# Completing a square for each off-diagonal term: the π electrons of the cation [OH+]=CF

The cation CH₂FO⁺ (SMILES [OH+]=CF). Bond lengths in Å: O–C 1.22. We keep 4 electrons in 3 localized RHF/6-31G orbitals, and freeze the other 20. Filled in the mean field: 1 = π(O–C), 2 = p(F). Empty: 3 = π*(O–C). Only the repulsion integrals that round to at least 20 millihartree in size are kept, and the mean field of the others is included in h.

H = Σ h_pq E_pq + ½ Σ (pq|rs) (E_pq E_rs − δ_qr E_ps), where E_pq = a†_p↑ a_q↑ + a†_p↓ a_q↓. It is defined by these rounded integrals, in units of 10 millihartree, with h_pq = h_qp and (pq|rs) = (qp|rs) = (rs|pq). Any others are zero.
h11 = −214, h22 = −239, h33 = −174, h12 = −6, h13 = −1, h23 = −7
(11|11) = 66, (11|22) = 27, (11|33) = 47, (22|22) = 84, (22|33) = 40, (33|33) = 56
(13|13) = 12, (23|23) = 7
(11|13) = 13, (11|23) = −5, (22|13) = −6, (22|23) = 15, (33|12) = 2, (33|13) = −4, (33|23) = −4
(12|13) = −2

Proved bounds are rounded outwards, the gaps between them come from the printed numbers, and a number after “at most” is rounded up. Means, estimates and other approximate numbers below are rounded one at a time, so a list of them can miss its exact total in the last digit, and one that shows as zero may just be small. The bounds and gains that are used to compare choices come from unrounded coefficients, so a proof with rounded ones can differ from them. Choices that are combined are tuned again together, so their gains do not simply add.

The aim is to bound the lowest energy E with two up and two down electrons from below, by using the Cauchy–Schwarz inequality to trade every term that moves electrons for terms that only count them.

## A trial state

H is small enough to diagonalize numerically, so we use the ground state and its energy to choose a short trial state, allowing up to nine configurations and 30 determinants in all. For an upper bound, mix these configurations, where |↑2↓⟩ means a†_1↑ a†_2↑ a†_2↓ a†_3↓ acting on the vacuum, and so on:
φ1 = |220⟩
φ2 = |022⟩
φ3 = |202⟩
φ4 = |↑2↓⟩ − |↓2↑⟩
The determinant |220⟩ has the energy −2·214 − 2·239 + 66 + 84 + 4·27 = −648. By the Slater–Condon rules, the lower triangle of ⟨φi|H + 648|φj⟩ is
φ1: 0
φ2: 12, 108
φ3: 7, 0, 158
φ4: 0, −34, 0, 104
Take ψ = 50 φ1 − 6 φ2 − 2 φ3 − 2 φ4. Then ⟨ψ|H + 648|ψ⟩ = −4480 and ⟨ψ|ψ⟩ = 2548, so E ≤ −648 − 4480/2548 ≤ −649.75.

## The terms to pay for

Write a1 = a_1↑ and b1 = a_1↓, x1 = a1†a1 and y1 = b1†b1 for their occupations, x1′ = 1 − x1, and so on. Let D be the part of H that is diagonal in these occupations. The ground state can be taken even or odd under reversing all spins. Then a term and its mirror image have the same mean, so we add their coefficients, and we average over each determinant and its mirror image. Measured from −648, D has the values
|220⟩ 0, |↑2↓⟩ 40, |2↑↓⟩ 49, |↑↓2⟩ 85, |022⟩ 108, |202⟩ 158

The amplitude of a single hop can depend on the other occupations. Wherever the hop can act, we can rewrite it by using x + x′ = 1 and the fixed numbers of electrons: the x′ add up to 1 and the y′ add up to 1. We choose the form whose pieces will be cheapest, which usually means factors that are rarely 1 in ψ:
a2†a1: −12 + 4 x3 + 4 y3 becomes −4 y1′ − 4 y2′ − 8 y3′
a3†a1: −2 + 26 y1 − 12 x2 − 12 y2 − 8 y3 becomes −34 y1′ + 4 y2′
a3†a2: −14 − 6 x1 − 10 y1 + 30 y2 − 8 y3 becomes 2 y1′ − 38 y2′

The rest of H is then Σ t (X + X†), with these terms.

| term | X | t | 2t ⟨X⟩ in ψ |
| --- | --- | --- | --- |
| 1 | a1†b3†b1a2 | −4 | 0.00 |
| 2 | a1†b3†b1a3 | 12 | 0.04 |
| 3 | a2†b3†b1a1 | −4 | 0.00 |
| 4 | a2†b3†b2a3 | 7 | 0.00 |
| 5 | a3†b3†b1a1 | 12 | −2.83 |
| 6 | a3†b3†b2a2 | 7 | −0.55 |
| 7 | y1′a2†a1 | −4 | 0.00 |
| 8 | y2′a2†a1 | −4 | 0.00 |
| 9 | y3′a2†a1 | −8 | 0.00 |
| 10 | y1′a3†a1 | −34 | −0.32 |
| 11 | y2′a3†a1 | 4 | 0.00 |
| 12 | y1′a3†a2 | 2 | 0.00 |
| 13 | y2′a3†a2 | −38 | 0.00 |

## Choosing how to factor each term

If X = ±A†B, and α and β are positive with αβ ≥ t², then
α A†A + β B†B + t (X + X†) = (αA ± tB)†(αA ± tB)/α + (β − t²/α) B†B ≥ 0.
So the term can be traded for −α A†A − β B†B, which is diagonal. In a state where these two have the means p and q, the best ratio is α/β = q/p, and the trade costs 2|t| √(pq). We want the factoring with the smallest pq, among those with at most two fermion operators in each factor. To estimate p and q, use ψ, adding 0.001 to the probability of every determinant, without normalizing again, so that none is free.

Term 2, a1†b3†b1a3:
(b3a1)†(b1a3): ⟨x1y3⟩ ≈ 0.007 and ⟨x3y1⟩ ≈ 0.007, which costs about 0.17
−(b1†a1)†(b3†a3): ⟨x1y1′⟩ ≈ 0.0036 and ⟨x3y3′⟩ ≈ 0.0036, which costs about 0.09
(a3†a1)†(b3†b1): ⟨x1x3′⟩ ≈ 0.986 and ⟨y1y3′⟩ ≈ 0.986, which costs about 23.66
(b1†b3)†(a1†a3): ⟨y1′y3⟩ ≈ 0.0187 and ⟨x1′x3⟩ ≈ 0.0187, which costs about 0.45
−(a3†b3)†(a1†b1): ⟨x3′y3⟩ ≈ 0.0036 and ⟨x1′y1⟩ ≈ 0.0036, which costs about 0.09
(a3†b1†)†(a1†b3†): ⟨x3′y1′⟩ ≈ 0.0026 and ⟨x1′y3′⟩ ≈ 0.0026, which costs about 0.06
Take (a3†b1†)†(a1†b3†).

Term 5, a3†b3†b1a1:
(b3a3)†(b1a1): ⟨x3y3⟩ ≈ 0.0197 and ⟨x1y1⟩ ≈ 0.9867, which costs about 3.35
−(b1†a3)†(b3†a1): ⟨x3y1′⟩ ≈ 0.0161 and ⟨x1y3′⟩ ≈ 0.9832, which costs about 3.02
(a1†a3)†(b3†b1): ⟨x1′x3⟩ ≈ 0.0187 and ⟨y1y3′⟩ ≈ 0.9857, which costs about 3.26
(b1†b3)†(a3†a1): ⟨y1′y3⟩ ≈ 0.0187 and ⟨x1x3′⟩ ≈ 0.9857, which costs about 3.26
−(a1†b3)†(a3†b1): ⟨x1′y3⟩ ≈ 0.0161 and ⟨x3′y1⟩ ≈ 0.9832, which costs about 3.02
(a1†b1†)†(a3†b3†): ⟨x1′y1′⟩ ≈ 0.01513 and ⟨x3′y3′⟩ ≈ 0.98216, which costs about 2.93
Take (a1†b1†)†(a3†b3†).

Term 9, y3′a2†a1:
(b3†a2)†(b3†a1): ⟨x2y3′⟩ ≈ 0.985 and ⟨x1y3′⟩ ≈ 0.983, which costs about 15.74
−(a1†b3†)†(a2†b3†): ⟨x1′y3′⟩ ≈ 0.003 and ⟨x2′y3′⟩ ≈ 0.001, which costs about 0.03
(y3′)†(a2†a1): ⟨y3′⟩ ≈ 0.98573 and ⟨x1x2′⟩ ≈ 0.00457, which costs about 1.07
(a1†a2)†(y3′): ⟨x1′x2⟩ ≈ 0.0187 and ⟨y3′⟩ ≈ 0.9857, which costs about 2.17
Take −(a1†b3†)†(a2†b3†).

Term 10, y1′a3†a1:
(b1†a3)†(b1†a1): ⟨x3y1′⟩ ≈ 0.0161 and ⟨x1y1′⟩ ≈ 0.0036, which costs about 0.52
−(a1†b1†)†(a3†b1†): ⟨x1′y1′⟩ ≈ 0.01513 and ⟨x3′y1′⟩ ≈ 0.00257, which costs about 0.42
(y1′)†(a3†a1): ⟨y1′⟩ ≈ 0.0187 and ⟨x1x3′⟩ ≈ 0.9857, which costs about 9.23
(a1†a3)†(y1′): ⟨x1′x3⟩ ≈ 0.0187 and ⟨y1′⟩ ≈ 0.0187, which costs about 1.27
Take −(a1†b1†)†(a3†b1†).

## Balancing the squares

Factor the other terms by the same rule. The bound will be the lowest value of what is left of D, so no determinant may be lowered too far. Each proof is tuned with a small margin for rounding and a slight preference for small α and β, which can lower its bound a little. With the ratios that suit ψ, |↑2↓⟩ would be left at about −17.6. Shifting the ratios numerically, to make the lowest value as high as possible, gives these.

| term | t | X | α A†A | β B†B | slack in ψ |
| --- | --- | --- | --- | --- | --- |
| 1 | −4 | (a2†b1†)†(a1†b3†) | 32 x2′y1′ | 0.5 x1′y3′ | 0.00 |
| 2 | 12 | (a3†b1†)†(a1†b3†) | 12 x3′y1′ | 12 x1′y3′ | 0.08 |
| 3 | −4 | (a1†b1†)†(a2†b3†) | 1.1 x1′y1′ | 14.6 x2′y3′ | 0.02 |
| 4 | 7 | (a3†b2†)†(a2†b3†) | 7 x3′y2′ | 7 x2′y3′ | 0.00 |
| 5 | 12 | (a1†b1†)†(a3†b3†) | 87.4 x1′y1′ | 1.65 x3′y3′ | 0.03 |
| 6 | 7 | (a2†b2†)†(a3†b3†) | 132 x2′y2′ | 0.38 x3′y3′ | 0.03 |
| 7 | −4 | −(a1†b1†)†(a2†b1†) | 0.31 x1′y1′ | 53 x2′y1′ | 0.00 |
| 8 | −4 | −(a1†b2†)†(a2†b2†) | 20 x1′y2′ | 0.8 x2′y2′ | 0.00 |
| 9 | −8 | −(a1†b3†)†(a2†b3†) | 3.58 x1′y3′ | 17.9 x2′y3′ | 0.01 |
| 10 | −34 | −(a1†b1†)†(a3†b1†) | 20.83 x1′y1′ | 55.5 x3′y1′ | 0.06 |
| 11 | 4 | −(a1†b2†)†(a3†b2†) | 14.6 x1′y2′ | 1.1 x3′y2′ | 0.00 |
| 12 | 2 | −(a2†b1†)†(a3†b1†) | 16 x2′y1′ | 0.25 x3′y1′ | 0.00 |
| 13 | −38 | −(a2†b2†)†(a3†b2†) | 26.8 x2′y2′ | 53.9 x3′y2′ | 0.04 |

What is left of D is
|220⟩ −2.03, |↑2↓⟩ −1.915, |2↑↓⟩ −1.75, |↑↓2⟩ 17.2, |022⟩ −1.64, |202⟩ −1.6
Its lowest value gives E ≥ −648 − 2.03 = −650.03. That is at most 0.28 below the upper bound. The slacks in the table account for 0.27, and determinants that are left above the lowest for 0.01.

## Looking for better squares

No ratios can do much better with these squares, because they can't rule out a mixture of determinants with about these probabilities, each including its mirror image, in which the terms lower the energy by as much as the squares allow:
|220⟩ 0.963, |↑2↓⟩ 0.013, |2↑↓⟩ 0.0026, |↑↓2⟩ 0.00013, |022⟩ 0.018, |202⟩ 0.0027
These are rounded, and any under 0.000001 are left out, so they may not add up to exactly 1.

A new square can help only if it rules that mixture out.
- Another factoring can help only if its pq is smaller for the mixture.
- Putting 1 = a†a + aa† between A† and B, for any spin orbital, gives factors with one more fermion operator, which lower fewer determinants.
- A square of two products lets its term lower the energy, whatever its sign in ψ. If the term doesn't really lower the energy, add a third product that cancels the other two on ψ. Its cross terms change other terms' coefficients.

For each term, we scan all the other factorings, and all the ways to insert 1 just once in its present factoring, to find which cost least for the mixture. We also scan the terms' factors for a third product that cancels well. The candidates are the most promising few of each kind, judged by their costs and by the terms' signs in ψ.

With the best unrounded ratios, the squares so far give about −650.01. Here are the candidates that the scan picks, with costs from the unrounded probabilities, and each with the rise from that when all the ratios are balanced again (computed, not proved).
1. Square a3†b1† + a1†b3† + 0.67 a1†b1† for term 2. That term's full cost for the mixture is 0.16, and it contributes 0.04 in ψ. Rise: 0.17.
2. Square a1†b3† + a2†b3† + 0.33 a1†b1† for term 9. That term's full cost for the mixture is 0.05, and it contributes 0.00 in ψ. Rise: 0.00.
3. Factor some of term 10 as (b1†a3)†(b1†a1). Its cost for the mixture goes from 0.74 to 0.75. Rise: 0.00.
4. Square a1†b1† + a3†b1† + 2 a1†b3† for term 10. That term's full cost for the mixture is 0.74, and it contributes −0.32 in ψ. Rise: 0.17.
5. Factor some of term 13 as (b2†a3)†(b2†a2). Its cost for the mixture goes from 0.14 to 0.15. Rise: 0.00.
We add them in turn, largest rise first, and keep up to four that each gain more than 0.03 plus 6% of the gap to the upper bound, both alone and on top of those already kept. If together they close less than 15% of that gap, we keep none.
Take candidate 1, for a bound of about −649.84.

We scan again, and try five candidates, but none raises the bound by as much as 0.01 (computed, not proved).

## The improved proof

With |A|² = A†A, subtract
24.4|a3†b1† + a1†b3† + 0.67 a1†b1†|², which takes 24.4 x3′y1′ + 24.4 x1′y3′ + 10.95316 x1′y1′ from D
That leaves t = −12.4 for term 2 and t = −1.304 for term 10.

| term | t | X | α A†A | β B†B | slack in ψ |
| --- | --- | --- | --- | --- | --- |
| 1 | −4 | (a2†b1†)†(a1†b3†) | 19.5 x2′y1′ | 0.83 x1′y3′ | 0.00 |
| 2 | −12.4 | (a3†b1†)†(a1†b3†) | 12.4 x3′y1′ | 12.4 x1′y3′ | 0.00 |
| 3 | −4 | (a1†b1†)†(a2†b3†) | 1.09 x1′y1′ | 14.8 x2′y3′ | 0.02 |
| 4 | 7 | (a3†b2†)†(a2†b3†) | 7 x3′y2′ | 7 x2′y3′ | 0.00 |
| 5 | 12 | (a1†b1†)†(a3†b3†) | 96.6 x1′y1′ | 1.5 x3′y3′ | 0.01 |
| 6 | 7 | (a2†b2†)†(a3†b3†) | 134 x2′y2′ | 0.37 x3′y3′ | 0.02 |
| 7 | −4 | −(a1†b1†)†(a2†b1†) | 0.33 x1′y1′ | 49 x2′y1′ | 0.00 |
| 8 | −4 | −(a1†b2†)†(a2†b2†) | 20 x1′y2′ | 0.8 x2′y2′ | 0.00 |
| 9 | −8 | −(a1†b3†)†(a2†b3†) | 5.43 x1′y3′ | 11.8 x2′y3′ | 0.01 |
| 10 | −1.304 | −(a1†b1†)†(a3†b1†) | 0.54 x1′y1′ | 3.2 x3′y1′ | 0.00 |
| 11 | 4 | −(a1†b2†)†(a3†b2†) | 13.1 x1′y2′ | 1.23 x3′y2′ | 0.00 |
| 12 | 2 | −(a2†b1†)†(a3†b1†) | 9.7 x2′y1′ | 0.42 x3′y1′ | 0.00 |
| 13 | −38 | −(a2†b2†)†(a3†b2†) | 24.31 x2′y2′ | 59.4 x3′y2′ | 0.04 |

What is left of D is
|220⟩ −1.87, |↑2↓⟩ −1.74, |2↑↓⟩ −1.615, |↑↓2⟩ 29.35, |022⟩ −1.51316, |202⟩ −1.11
Its lowest value gives E ≥ −648 − 1.87 = −649.87. That is at most 0.12 below the upper bound. The slacks in the table account for 0.10, the squares of three products for 0.00, and determinants that are left above the lowest for 0.01. Rounding accounts for the remaining 0.01.

## Result

So −649.87 ≤ E ≤ −649.75 is proved for this Hamiltonian. The window is 0.12 wide (about 1.2 millihartree), against the 1.75 by which the upper bound lies below the lowest determinant. Diagonalizing in floating point gives E ≈ −649.77, which isn't part of the proof.

# The same method for the π electrons of the cation [OH+]=CF with its C–F bond stretched to 1.95 Å

The cation CH₂FO⁺ (SMILES [OH+]=CF), with its C–F bond stretched from 1.27 to 1.95 Å. Bond lengths in Å: O–C 1.22. We keep 4 electrons in 3 localized RHF/6-31G orbitals, and freeze the other 20. Filled in the mean field: 1 = π(O–C), 2 = p(F). Empty: 3 = π*(O–C).

H = Σ h_pq E_pq + ½ Σ (pq|rs) (E_pq E_rs − δ_qr E_ps), where E_pq = a†_p↑ a_q↑ + a†_p↓ a_q↓. It is defined by these rounded integrals, in units of 10 millihartree, with h_pq = h_qp and (pq|rs) = (qp|rs) = (rs|pq). Any others are zero.
h11 = −203, h22 = −218, h33 = −156, h13 = −7, h23 = −3
(11|11) = 66, (11|22) = 20, (11|33) = 49, (22|22) = 91, (22|33) = 25, (33|33) = 57
(13|13) = 13, (23|23) = 1
(11|12) = −1, (11|13) = 13, (11|23) = −2, (22|12) = −1, (22|13) = −3, (22|23) = 6, (33|13) = −4, (33|23) = −2
(12|13) = −1

The aim is to bound the lowest energy E with two up and two down electrons from below, by using the Cauchy–Schwarz inequality to trade every term that moves electrons for terms that only count them.

## A trial state

H is small enough to diagonalize numerically, so we use the ground state and its energy to choose a short trial state, allowing up to nine configurations and 30 determinants in all. For an upper bound, mix these configurations, where |↑2↓⟩ means a†_1↑ a†_2↑ a†_2↓ a†_3↓ acting on the vacuum, and so on:
φ1 = |220⟩
φ2 = |022⟩
φ3 = |↑2↓⟩ − |↓2↑⟩
The determinant |220⟩ has the energy −2·203 − 2·218 + 66 + 91 + 4·20 = −605. By the Slater–Condon rules, the lower triangle of ⟨φi|H + 605|φj⟩ is
φ1: 0
φ2: 13, 103
φ3: 0, −34, 104
Take ψ = 50 φ1 − 7 φ2 − 2 φ3. Then ⟨ψ|H + 605|ψ⟩ = −4589 and ⟨ψ|ψ⟩ = 2557, so E ≤ −605 − 4589/2557 ≤ −606.79.

## The terms to pay for

The ground state can be taken even or odd under reversing all spins. Then a term and its mirror image have the same mean, so we add their coefficients, and we average over each determinant and its mirror image. Measured from −605, D has the values
|220⟩ 0, |↑2↓⟩ 39, |2↑↓⟩ 41, |↑↓2⟩ 83, |022⟩ 103, |202⟩ 180

The amplitude of a single hop can depend on the other occupations. Wherever the hop can act, we can rewrite it by using x + x′ = 1 and the fixed numbers of electrons: the x′ add up to 1 and the y′ add up to 1. We choose the form whose pieces will be cheapest, which usually means factors that are rarely 1 in ψ:
a2†a1: −2 y1 − 2 y2 becomes −2 y1′ − 2 y2′ − 4 y3′
a3†a1: −14 + 26 y1 − 6 x2 − 6 y2 − 8 y3 becomes −34 y1′ − 2 y2′
a3†a2: −6 − 2 x1 − 4 y1 + 12 y2 − 4 y3 becomes −16 y2′

The rest of H is then Σ t (X + X†), with these terms.

| term | X | t | 2t ⟨X⟩ in ψ |
| --- | --- | --- | --- |
| 1 | a1†b3†b1a2 | −2 | 0.00 |
| 2 | a1†b3†b1a3 | 13 | 0.04 |
| 3 | a2†b3†b1a1 | −2 | 0.00 |
| 4 | a2†b3†b2a3 | 1 | 0.00 |
| 5 | a3†b3†b1a1 | 13 | −3.56 |
| 6 | a3†b3†b2a2 | 1 | 0.00 |
| 7 | y1′a2†a1 | −2 | 0.00 |
| 8 | y2′a2†a1 | −2 | 0.00 |
| 9 | y3′a2†a1 | −4 | 0.00 |
| 10 | y1′a3†a1 | −34 | −0.37 |
| 11 | y2′a3†a1 | −2 | 0.00 |
| 12 | y2′a3†a2 | −16 | 0.00 |

## Choosing how to factor each term

Term 2, a1†b3†b1a3:
(b3a1)†(b1a3): ⟨x1y3⟩ ≈ 0.00556 and ⟨x3y1⟩ ≈ 0.00556, which costs about 0.14
−(b1†a1)†(b3†a3): ⟨x1y1′⟩ ≈ 0.0036 and ⟨x3y3′⟩ ≈ 0.0036, which costs about 0.09
(a3†a1)†(b3†b1): ⟨x1x3′⟩ ≈ 0.9823 and ⟨y1y3′⟩ ≈ 0.9823, which costs about 25.54
(b1†b3)†(a1†a3): ⟨y1′y3⟩ ≈ 0.024 and ⟨x1′x3⟩ ≈ 0.024, which costs about 0.62
−(a3†b3)†(a1†b1): ⟨x3′y3⟩ ≈ 0.0036 and ⟨x1′y1⟩ ≈ 0.0036, which costs about 0.09
(a3†b1†)†(a1†b3†): ⟨x3′y1′⟩ ≈ 0.0026 and ⟨x1′y3′⟩ ≈ 0.0026, which costs about 0.07
Take (a3†b1†)†(a1†b3†).

Term 3, a2†b3†b1a1:
(b3a2)†(b1a1): ⟨x2y3⟩ ≈ 0.0247 and ⟨x1y1⟩ ≈ 0.9817, which costs about 0.62
−(b1†a2)†(b3†a1): ⟨x2y1′⟩ ≈ 0.023 and ⟨x1y3′⟩ ≈ 0.980, which costs about 0.60
(a1†a2)†(b3†b1): ⟨x1′x2⟩ ≈ 0.024 and ⟨y1y3′⟩ ≈ 0.982, which costs about 0.61
(b1†b3)†(a2†a1): ⟨y1′y3⟩ ≈ 0.024 and ⟨x1x2′⟩ ≈ 0.003, which costs about 0.03
−(a1†b3)†(a2†b1): ⟨x1′y3⟩ ≈ 0.021 and ⟨x2′y1⟩ ≈ 0.002, which costs about 0.03
(a1†b1†)†(a2†b3†): ⟨x1′y1′⟩ ≈ 0.020 and ⟨x2′y3′⟩ ≈ 0.001, which costs about 0.02
Take (a1†b1†)†(a2†b3†).

Term 5, a3†b3†b1a1:
(b3a3)†(b1a1): ⟨x3y3⟩ ≈ 0.0232 and ⟨x1y1⟩ ≈ 0.9817, which costs about 3.92
−(b1†a3)†(b3†a1): ⟨x3y1′⟩ ≈ 0.02116 and ⟨x1y3′⟩ ≈ 0.97971, which costs about 3.74
(a1†a3)†(b3†b1): ⟨x1′x3⟩ ≈ 0.0237 and ⟨y1y3′⟩ ≈ 0.9823, which costs about 3.97
(b1†b3)†(a3†a1): ⟨y1′y3⟩ ≈ 0.0237 and ⟨x1x3′⟩ ≈ 0.9823, which costs about 3.97
−(a1†b3)†(a3†b1): ⟨x1′y3⟩ ≈ 0.02116 and ⟨x3′y1⟩ ≈ 0.97971, which costs about 3.74
(a1†b1†)†(a3†b3†): ⟨x1′y1′⟩ ≈ 0.02016 and ⟨x3′y3′⟩ ≈ 0.97871, which costs about 3.65
Take (a1†b1†)†(a3†b3†).

Term 9, y3′a2†a1:
(b3†a2)†(b3†a1): ⟨x2y3′⟩ ≈ 0.981 and ⟨x1y3′⟩ ≈ 0.980, which costs about 7.84
−(a1†b3†)†(a2†b3†): ⟨x1′y3′⟩ ≈ 0.003 and ⟨x2′y3′⟩ ≈ 0.001, which costs about 0.01
(y3′)†(a2†a1): ⟨y3′⟩ ≈ 0.982 and ⟨x1x2′⟩ ≈ 0.003, which costs about 0.43
(a1†a2)†(y3′): ⟨x1′x2⟩ ≈ 0.0237 and ⟨y3′⟩ ≈ 0.9823, which costs about 1.22
Take −(a1†b3†)†(a2†b3†).

Term 10, y1′a3†a1:
(b1†a3)†(b1†a1): ⟨x3y1′⟩ ≈ 0.0212 and ⟨x1y1′⟩ ≈ 0.0036, which costs about 0.59
−(a1†b1†)†(a3†b1†): ⟨x1′y1′⟩ ≈ 0.0202 and ⟨x3′y1′⟩ ≈ 0.0026, which costs about 0.49
(y1′)†(a3†a1): ⟨y1′⟩ ≈ 0.0237 and ⟨x1x3′⟩ ≈ 0.9823, which costs about 10.38
(a1†a3)†(y1′): ⟨x1′x3⟩ ≈ 0.0237 and ⟨y1′⟩ ≈ 0.0237, which costs about 1.61
Take −(a1†b1†)†(a3†b1†).

## Balancing the squares

Factor the other terms by the same rule. With the ratios that suit ψ, |↑2↓⟩ would be left at about −23.5. Shifting the ratios numerically, to make the lowest value as high as possible, gives these.

| term | t | X | α A†A | β B†B | slack in ψ |
| --- | --- | --- | --- | --- | --- |
| 1 | −2 | (a2†b1†)†(a1†b3†) | 18 x2′y1′ | 0.23 x1′y3′ | 0.00 |
| 2 | 13 | (a3†b1†)†(a1†b3†) | 13 x3′y1′ | 13 x1′y3′ | 0.08 |
| 3 | −2 | (a1†b1†)†(a2†b3†) | 0.14 x1′y1′ | 29 x2′y3′ | 0.00 |
| 4 | 1 | (a3†b2†)†(a2†b3†) | x3′y2′ | x2′y3′ | 0.00 |
| 5 | 13 | (a1†b1†)†(a3†b3†) | 83.5 x1′y1′ | 2.03 x3′y3′ | 0.03 |
| 6 | 1 | (a2†b2†)†(a3†b3†) | 97 x2′y2′ | 0.02 x3′y3′ | 0.02 |
| 7 | −2 | −(a1†b1†)†(a2†b1†) | 0.14 x1′y1′ | 30 x2′y1′ | 0.00 |
| 8 | −2 | −(a1†b2†)†(a2†b2†) | 2 x1′y2′ | 2 x2′y2′ | 0.00 |
| 9 | −4 | −(a1†b3†)†(a2†b3†) | 0.45 x1′y3′ | 36 x2′y3′ | 0.00 |
| 10 | −34 | −(a1†b1†)†(a3†b1†) | 20.99 x1′y1′ | 55.1 x3′y1′ | 0.12 |
| 11 | −2 | −(a1†b2†)†(a3†b2†) | 2.05 x1′y2′ | 1.96 x3′y2′ | 0.00 |
| 12 | −16 | −(a2†b2†)†(a3†b2†) | 16.4 x2′y2′ | 15.61 x3′y2′ | 0.00 |

What is left of D is
|220⟩ −2.05, |↑2↓⟩ −1.89, |2↑↓⟩ −1.285, |↑↓2⟩ 56.975, |022⟩ −1.77, |202⟩ 64.6
Its lowest value gives E ≥ −605 − 2.05 = −607.05. That is at most 0.26 below the upper bound. The slacks in the table account for 0.25, and determinants that are left above the lowest for 0.01.

## Looking for better squares

No ratios can do much better with these squares, because they can't rule out a mixture of determinants with about these probabilities, each including its mirror image, in which the terms lower the energy by as much as the squares allow:
|220⟩ 0.960, |↑2↓⟩ 0.017, |2↑↓⟩ 0.00017, |↑↓2⟩ 0.000019, |022⟩ 0.023, |202⟩ 0.000039
These are rounded, and any under 0.000001 are left out, so they may not add up to exactly 1.

With the best unrounded ratios, the squares so far give about −607.02. Here are the candidates that the scan picks, with costs from the unrounded probabilities, and each with the rise from that when all the ratios are balanced again (computed, not proved).
1. Square a3†b1† + a1†b3† + 0.57 a1†b1† for term 2. That term's full cost for the mixture is 0.22, and it contributes 0.04 in ψ. Rise: 0.21.
2. Factor some of term 4 as (b2†b3)†(a2†a3). Its cost for the mixture goes from 0.00 to 0.00. Rise: 0.00.
3. Square a1†b3† + a2†b3† + 0.29 a1†b1† for term 9. That term's full cost for the mixture is 0.01, and it contributes 0.00 in ψ. Rise: 0.00.
4. Square a1†b1† + a3†b1† + 2.5 a1†b3† for term 10. That term's full cost for the mixture is 0.96, and it contributes −0.37 in ψ. Rise: 0.21.
5. Factor some of term 11 as (b2†a3)†(b2†a1). Its cost for the mixture goes from 0.00 to 0.00. Rise: 0.00.
Take candidate 1, for a bound of about −606.81.

We scan again, and try five candidates, but none raises the bound by as much as 0.01 (computed, not proved).

## The improved proof

With |A|² = A†A, subtract
13|a3†b1† + a1†b3† + 0.57 a1†b1†|², which takes 13 x3′y1′ + 13 x1′y3′ + 4.2237 x1′y1′ from D
That leaves t = 0 for term 2 and t = −19.18 for term 10.

| term | t | X | α A†A | β B†B | slack in ψ |
| --- | --- | --- | --- | --- | --- |
| 1 | −2 | (a2†b1†)†(a1†b3†) | 9.7 x2′y1′ | 0.42 x1′y3′ | 0.00 |
| 3 | −2 | (a1†b1†)†(a2†b3†) | 0.15 x1′y1′ | 27 x2′y3′ | 0.00 |
| 4 | 1 | (a3†b2†)†(a2†b3†) | x3′y2′ | x2′y3′ | 0.00 |
| 5 | 13 | (a1†b1†)†(a3†b3†) | 93.2 x1′y1′ | 1.82 x3′y3′ | 0.01 |
| 6 | 1 | (a2†b2†)†(a3†b3†) | 98 x2′y2′ | 0.02 x3′y3′ | 0.02 |
| 7 | −2 | −(a1†b1†)†(a2†b1†) | 0.15 x1′y1′ | 27 x2′y1′ | 0.00 |
| 8 | −2 | −(a1†b2†)†(a2†b2†) | 2 x1′y2′ | 2 x2′y2′ | 0.00 |
| 9 | −4 | −(a1†b3†)†(a2†b3†) | 0.83 x1′y3′ | 19.5 x2′y3′ | 0.00 |
| 10 | −19.18 | −(a1†b1†)†(a3†b1†) | 6.8 x1′y1′ | 54.1 x3′y1′ | 0.00 |
| 11 | −2 | −(a1†b2†)†(a3†b2†) | 2 x1′y2′ | 2 x3′y2′ | 0.00 |
| 12 | −16 | −(a2†b2†)†(a3†b2†) | 16 x2′y2′ | 16 x3′y2′ | 0.00 |

What is left of D is
|220⟩ −1.84, |↑2↓⟩ −1.675, |2↑↓⟩ 7.75, |↑↓2⟩ 62.65, |022⟩ −1.5237, |202⟩ 64
Its lowest value gives E ≥ −605 − 1.84 = −606.84. That is at most 0.05 below the upper bound. The slacks in the table account for 0.03, the squares of three products for 0.00, and determinants that are left above the lowest for 0.01. Rounding accounts for the remaining 0.01.

## Result

So −606.84 ≤ E ≤ −606.79 is proved for this Hamiltonian. The window is 0.05 wide (about 0.50 millihartree), against the 1.79 by which the upper bound lies below the lowest determinant. Diagonalizing in floating point gives E ≈ −606.80, which isn't part of the proof.

# The same method for the π electrons of the cation [OH+]=CF with its C–F bond stretched to 2.75 Å

The cation CH₂FO⁺ (SMILES [OH+]=CF), with its C–F bond stretched from 1.27 to 2.75 Å. Bond lengths in Å: O–C 1.22. We keep 4 electrons in 3 localized RHF/6-31G orbitals, and freeze the other 20. Filled in the mean field: 1 = π(O–C), 2 = p(F). Empty: 3 = π*(O–C).

H = Σ h_pq E_pq + ½ Σ (pq|rs) (E_pq E_rs − δ_qr E_ps), where E_pq = a†_p↑ a_q↑ + a†_p↓ a_q↓. It is defined by these rounded integrals, in units of 10 millihartree, with h_pq = h_qp and (pq|rs) = (qp|rs) = (rs|pq). Any others are zero.
h11 = −194, h22 = −209, h33 = −141, h13 = −10, h23 = −1
(11|11) = 66, (11|22) = 15, (11|33) = 48, (22|22) = 93, (22|33) = 18, (33|33) = 57
(13|13) = 12
(11|13) = 13, (22|13) = −2, (22|23) = 1, (33|13) = −4

The aim is to bound the lowest energy E with two up and two down electrons from below, by using the Cauchy–Schwarz inequality to trade every term that moves electrons for terms that only count them.

## A trial state

H is small enough to diagonalize numerically, so we use the ground state and its energy to choose a short trial state, allowing up to nine configurations and 30 determinants in all. For an upper bound, mix these configurations, where |220⟩ means a†_1↑ a†_1↓ a†_2↑ a†_2↓ acting on the vacuum, and so on:
φ1 = |220⟩
φ2 = |022⟩
The determinant |220⟩ has the energy −2·194 − 2·209 + 66 + 93 + 4·15 = −587. By the Slater–Condon rules, the lower triangle of ⟨φi|H + 587|φj⟩ is
φ1: 0
φ2: 12, 109
Take ψ = 10 φ1 − φ2. Then ⟨ψ|H + 587|ψ⟩ = −131 and ⟨ψ|ψ⟩ = 101, so E ≤ −587 − 131/101 ≤ −588.29.

## The terms to pay for

The ground state can be taken even or odd under reversing all spins. Then a term and its mirror image have the same mean, so we add their coefficients, and we average over each determinant and its mirror image. Measured from −587, D has the values
|220⟩ 0, |↑2↓⟩ 41, |2↑↓⟩ 47, |↑↓2⟩ 94, |022⟩ 109, |202⟩ 208

The amplitude of a single hop can depend on the other occupations. Wherever the hop can act, we can rewrite it by using x + x′ = 1 and the fixed numbers of electrons: the x′ add up to 1 and the y′ add up to 1. We choose the form whose pieces will be cheapest, which usually means factors that are rarely 1 in ψ:
a3†a1: −20 + 26 y1 − 4 x2 − 4 y2 − 8 y3 becomes −36 y1′ − 6 y2′ − 2 y3′
a3†a2: −2 + 2 y2 becomes −2 y2′

The rest of H is then Σ t (X + X†), with these terms.

| term | X | t | 2t ⟨X⟩ in ψ |
| --- | --- | --- | --- |
| 1 | a1†b3†b1a3 | 12 | 0.00 |
| 2 | a3†b3†b1a1 | 12 | −2.38 |
| 3 | y1′a3†a1 | −36 | 0.00 |
| 4 | y2′a3†a1 | −6 | 0.00 |
| 5 | y3′a3†a1 | −2 | 0.00 |
| 6 | y2′a3†a2 | −2 | 0.00 |

## Choosing how to factor each term

Term 1, a1†b3†b1a3:
(b3a1)†(b1a3): ⟨x1y3⟩ ≈ 0.004 and ⟨x3y1⟩ ≈ 0.004, which costs about 0.10
−(b1†a1)†(b3†a3): ⟨x1y1′⟩ ≈ 0.002 and ⟨x3y3′⟩ ≈ 0.002, which costs about 0.05
(a3†a1)†(b3†b1): ⟨x1x3′⟩ ≈ 0.993 and ⟨y1y3′⟩ ≈ 0.993, which costs about 23.83
(b1†b3)†(a1†a3): ⟨y1′y3⟩ ≈ 0.013 and ⟨x1′x3⟩ ≈ 0.013, which costs about 0.31
−(a3†b3)†(a1†b1): ⟨x3′y3⟩ ≈ 0.002 and ⟨x1′y1⟩ ≈ 0.002, which costs about 0.05
(a3†b1†)†(a1†b3†): ⟨x3′y1′⟩ ≈ 0.001 and ⟨x1′y3′⟩ ≈ 0.001, which costs about 0.02
Take (a3†b1†)†(a1†b3†).

Term 2, a3†b3†b1a1:
(b3a3)†(b1a1): ⟨x3y3⟩ ≈ 0.0139 and ⟨x1y1⟩ ≈ 0.9941, which costs about 2.82
−(b1†a3)†(b3†a1): ⟨x3y1′⟩ ≈ 0.0119 and ⟨x1y3′⟩ ≈ 0.9921, which costs about 2.61
(a1†a3)†(b3†b1): ⟨x1′x3⟩ ≈ 0.0129 and ⟨y1y3′⟩ ≈ 0.9931, which costs about 2.72
(b1†b3)†(a3†a1): ⟨y1′y3⟩ ≈ 0.0129 and ⟨x1x3′⟩ ≈ 0.9931, which costs about 2.72
−(a1†b3)†(a3†b1): ⟨x1′y3⟩ ≈ 0.0119 and ⟨x3′y1⟩ ≈ 0.9921, which costs about 2.61
(a1†b1†)†(a3†b3†): ⟨x1′y1′⟩ ≈ 0.0109 and ⟨x3′y3′⟩ ≈ 0.9911, which costs about 2.49
Take (a1†b1†)†(a3†b3†).

Term 3, y1′a3†a1:
(b1†a3)†(b1†a1): ⟨x3y1′⟩ ≈ 0.012 and ⟨x1y1′⟩ ≈ 0.002, which costs about 0.35
−(a1†b1†)†(a3†b1†): ⟨x1′y1′⟩ ≈ 0.011 and ⟨x3′y1′⟩ ≈ 0.001, which costs about 0.24
(y1′)†(a3†a1): ⟨y1′⟩ ≈ 0.0129 and ⟨x1x3′⟩ ≈ 0.9931, which costs about 8.15
(a1†a3)†(y1′): ⟨x1′x3⟩ ≈ 0.0129 and ⟨y1′⟩ ≈ 0.0129, which costs about 0.93
Take −(a1†b1†)†(a3†b1†).

Term 4, y2′a3†a1:
(b2†a3)†(b2†a1): ⟨x3y2′⟩ ≈ 0.002 and ⟨x1y2′⟩ ≈ 0.002, which costs about 0.02
−(a1†b2†)†(a3†b2†): ⟨x1′y2′⟩ ≈ 0.001 and ⟨x3′y2′⟩ ≈ 0.001, which costs about 0.01
(y2′)†(a3†a1): ⟨y2′⟩ ≈ 0.003 and ⟨x1x3′⟩ ≈ 0.993, which costs about 0.65
(a1†a3)†(y2′): ⟨x1′x3⟩ ≈ 0.013 and ⟨y2′⟩ ≈ 0.003, which costs about 0.07
Take −(a1†b2†)†(a3†b2†).

## Balancing the squares

Factor the other terms by the same rule. With the ratios that suit ψ, |↑2↓⟩ would be left at about −61.9. Shifting the ratios numerically, to make the lowest value as high as possible, gives these.

| term | t | X | α A†A | β B†B | slack in ψ |
| --- | --- | --- | --- | --- | --- |
| 1 | 12 | (a3†b1†)†(a1†b3†) | 12 x3′y1′ | 12 x1′y3′ | 0.00 |
| 2 | 12 | (a1†b1†)†(a3†b3†) | 81.7 x1′y1′ | 1.77 x3′y3′ | 0.19 |
| 3 | −36 | −(a1†b1†)†(a3†b1†) | 29 x1′y1′ | 44.7 x3′y1′ | 0.29 |
| 4 | −6 | −(a1†b2†)†(a3†b2†) | 6 x1′y2′ | 6 x3′y2′ | 0.00 |
| 5 | −2 | −(a1†b3†)†(a3†b3†) | 16 x1′y3′ | 0.25 x3′y3′ | 0.25 |
| 6 | −2 | −(a2†b2†)†(a3†b2†) | 2 x2′y2′ | 2 x3′y2′ | 0.00 |

What is left of D is
|220⟩ −2.02, |↑2↓⟩ −1.35, |2↑↓⟩ 43, |↑↓2⟩ 91, |022⟩ −1.7, |202⟩ 206
Its lowest value gives E ≥ −587 − 2.02 = −589.02. That is at most 0.73 below the upper bound. The slacks in the table account for 0.73, and determinants that are left above the lowest for 0.00.

## Looking for better squares

No ratios can do much better with these squares, because they can't rule out a mixture of determinants with about these probabilities, each including its mirror image, in which the terms lower the energy by as much as the squares allow:
|220⟩ 0.953, |↑2↓⟩ 0.026, |022⟩ 0.020
These are rounded, and any under 0.000001 are left out, so they may not add up to exactly 1.

With the best unrounded ratios, the squares so far give about −588.99. Here are the candidates that the scan picks, with costs from the unrounded probabilities, and each with the rise from that when all the ratios are balanced again (computed, not proved).
1. Factor some of term 1 as (b3a1)†(b1a3). Its cost for the mixture goes from 0.31 to 0.31. Rise: 0.00.
2. Factor some of term 2 as (b3a3)†(b1a1). Its cost for the mixture goes from 3.34 to 3.34. Rise: 0.00.
3. Square a1†b1† + a3†b1† + 0.1 a3†b3† for term 3. That term's full cost for the mixture is 1.18, and it contributes 0.00 in ψ. Rise: 0.60.
Take candidate 3, for a bound of about −588.39.

We scan again, and try two candidates, but none raises the bound by as much as 0.01 (computed, not proved).

## The improved proof

With |A|² = A†A, subtract
20|a1†b1† + a3†b1† + 0.1 a3†b3†|², which takes 20 x1′y1′ + 20 x3′y1′ + 0.2 x3′y3′ from D
That leaves t = 10 for term 2, t = −16 for term 3 and t = 0 for term 5.

| term | t | X | α A†A | β B†B | slack in ψ |
| --- | --- | --- | --- | --- | --- |
| 1 | 12 | (a3†b1†)†(a1†b3†) | 12 x3′y1′ | 12 x1′y3′ | 0.00 |
| 2 | 10 | (a1†b1†)†(a3†b3†) | 83.7 x1′y1′ | 1.2 x3′y3′ | 0.04 |
| 3 | −16 | −(a1†b1†)†(a3†b1†) | 6.33 x1′y1′ | 40.5 x3′y1′ | 0.06 |
| 4 | −6 | −(a1†b2†)†(a3†b2†) | 6 x1′y2′ | 6 x3′y2′ | 0.00 |
| 6 | −2 | −(a2†b2†)†(a3†b2†) | 2 x2′y2′ | 2 x3′y2′ | 0.00 |

What is left of D is
|220⟩ −1.4, |↑2↓⟩ −1.25, |2↑↓⟩ 43, |↑↓2⟩ 91, |022⟩ −1.03, |202⟩ 206
Its lowest value gives E ≥ −587 − 1.4 = −588.4. That is at most 0.11 below the upper bound. The slacks in the table account for 0.10, the squares of three products for 0.00, and determinants that are left above the lowest for 0.00. Rounding accounts for the remaining 0.01.

## Result

So −588.40 ≤ E ≤ −588.29 is proved for this Hamiltonian. The window is 0.11 wide (about 1.1 millihartree), against the 1.29 by which the upper bound lies below the lowest determinant. Diagonalizing in floating point gives E ≈ −588.34, which isn't part of the proof.